A particle in a convex quadrilateral

The vertices are A(0, 0), B(4, 1), C(4, 2) and D(0, 1). Bound the lowest eigenvalue λ of the continuum −∇² with hard walls.

Bounds are rounded outwards (lower ones down, upper ones up), and mean energies are rounded up. Gaps come from the printed bounds.

Each side has a linear function d that vanishes on it, and a point's distance from it is d/|∇d|.

side | function | length | value at (2, 1) | length/distance
AB | d₁ = 4y − x | √17 | 2 | 17/2
BC | d₂ = 4 − x | 1 | 2 | 1/2
CD | d₃ = x + 4 − 4y | √17 | 2 | 17/2
DA | d₄ = x | 1 | 2 | 1/2

The area is S = 4, the perimeter P = 10.246, and the last column adds up to Q = 18.000. As d₁ + d₃ = 4, the inradius is R ≤ 4/(√17 + √17) ≤ 0.4851. With j = 2.4048255… the first zero of J₀, the classical inequalities for convex regions give:

name | inequality | bound
Hersch | λ ≥ (π/2R)² | 10.48
Makai | λ ≥ (πP/4S)² | 4.047
Faber–Krahn | λ ≥ πj²/S | 4.542
Pólya–Szegő | λ ≤ j²Q/2S | 13.02
Pólya | λ ≤ (πP/2S)² | 16.19

Next, |∇ψ|² = (1/10)(∂xψ − 3∂yψ)² + (1/10)(3∂xψ + ∂yψ)². The longest chords in these directions are (4/13)×(1, −3) (between D and (4/13, 1/13)) and (4/3)×(3, 1) (between C and (0, 2/3)). On a chord t×v, the squared derivative along v costs at least π²/t², so λ ≥ π²(169/160 + 9/160) ≥ 10.97.

Barta's bound is the infimum of −∇²φ/φ for a positive φ. With φ = d₁ d₃ that ratio is

34/(d₁d₃).

Exact Bernstein coefficients on 146 triangles show it to be at least 8.48. At (2, 1), where d = (2, 2, 2, 2), it is 8.500. This bound is below Hersch's.

Crouzeix–Raviart elements prove λ₂ ≥ 12.6, so Temple's bound is mean − variance/(12.6 − mean). The trial states are d₁d₂d₃d₄ times a polynomial. The mean energy and variance below belong to the polynomial that is best for Temple, and Rayleigh's upper bound has its own.

degree | terms | mean | variance | Temple | Rayleigh | gap/Rayleigh | time
0 | 1 | 11.26 | 24.2 | no bound | 11.26 | – | 4 ms
1 | 3 | 11.26 | 24.2 | no bound | 11.26 | – | 6 ms
2 | 6 | 11.08 | 0.441 | 10.78 | 11.08 | 2.7% | 8 ms
4 | 15 | 11.07504 | 0.0855 | 11.018 | 11.074 | 0.51% | 10 ms
6 | 28 | 11.074 | 0.039 | 11.048 | 11.074 | 0.23% | 20 ms
8 | 45 | 11.0733 | 0.024 | 11.057 | 11.0731 | 0.15% | 30 ms

Lehmann–Goerisch with 631 quintic finite-element functions gives 11.07306 ≤ λ ≤ 11.07307. At D, with 104.0°, ψ grows as r^1.73, but these polynomials as r².